Squares of differential operators for a position-dependent mass

(a) On the line, with p = −i d/dx, let H = 2px²p + p² + x⁴ + 2x². Enclose E₀, the infimum of ⟨H⟩.
(b) As in (a), with H = 2px²p + p² + x⁴ + 6x².

Bounds are rounded outwards (lower ones down, upper ones up). Gaps and percentages come from the rounded numbers as printed.

(a) H is real, so take ψ real. Products are reduced by parts: ∫fψψ′ = −½∫f′ψ².

The squares
  ‖x²ψ − (1/6)ψ‖² = ⟨x⁴ − (1/3)x² + 1/36⟩
  2‖xψ′‖² = ⟨2px²p⟩
  ‖ψ′ + (3/2)xψ‖² = ⟨p² + (9/4)x² − 3/2⟩
  (1/12)‖xψ‖² = ⟨(1/12)x²⟩
add up to ⟨H − 53/36⟩, so E₀ ≥ 53/36 > 1.47.

Mixing xψ′ into the squares does better:
  ‖x²ψ + (11/8)xψ′ + (1/2)ψ‖² = ⟨(121/64)px²p + x⁴ − (25/8)x² − 7/16⟩
  (7/64)‖xψ′ + (4/7)ψ‖² = ⟨(7/64)px²p − 3/112⟩
  ‖ψ′ + (9/4)xψ‖² = ⟨p² + (81/16)x² − 9/4⟩
  (1/16)‖xψ‖² = ⟨(1/16)x²⟩
These add up to ⟨H − 19/7⟩, so E₀ ≥ 19/7 > 2.71.

The state e^(−x²) has ⟨px²p⟩ = 3/4, ⟨p²⟩ = 1, ⟨x⁴⟩ = 3/16 and ⟨x²⟩ = 1/4, so E₀ ≤ 3/2 + 1 + 3/16 + 1/2 = 51/16 < 3.19.

So 2.71 ≤ E₀ ≤ 3.19, a gap of 23% of the height above the least value of H's Weyl symbol (2.06). Numerically (uncertified) E₀ ≈ 3.059. On the same scale the lower bounds 1.47 and 2.71 miss it by 77% and 17%, and the upper by 6.4%.

(b) The squares
  ‖x²ψ − (1/4)ψ‖² = ⟨x⁴ − (1/2)x² + 1/16⟩
  2‖xψ′‖² = ⟨2px²p⟩
  ‖ψ′ + (5/2)xψ‖² = ⟨p² + (25/4)x² − 5/2⟩
  (1/4)‖xψ‖² = ⟨(1/4)x²⟩
add up to ⟨H − 39/16⟩, so E₀ ≥ 39/16 > 2.43.

Mixing xψ′ into the squares does better:
  ‖x²ψ + (4/3)xψ′ + (1/2)ψ‖² = ⟨(16/9)px²p + x⁴ − 3x² − 5/12⟩
  (2/9)‖xψ′ + (3/4)ψ‖² = ⟨(2/9)px²p − 1/24⟩
  ‖ψ′ + 3xψ‖² = ⟨p² + 9x² − 3⟩
These add up to ⟨H − 83/24⟩, so E₀ ≥ 83/24 > 3.45.

The state e^(−3x²/2) has ⟨px²p⟩ = 3/4, ⟨p²⟩ = 3/2, ⟨x⁴⟩ = 1/12 and ⟨x²⟩ = 1/6, so E₀ ≤ 3/2 + 3/2 + 1/12 + 1 = 49/12 < 4.09.

So 3.45 ≤ E₀ ≤ 4.09, a gap of 22% of the height above the least value of H's Weyl symbol (2.94). Numerically (uncertified) E₀ ≈ 3.935. On the same scale the lower bounds 2.43 and 3.45 miss it by 51% and 16%, and the upper by 5.3%.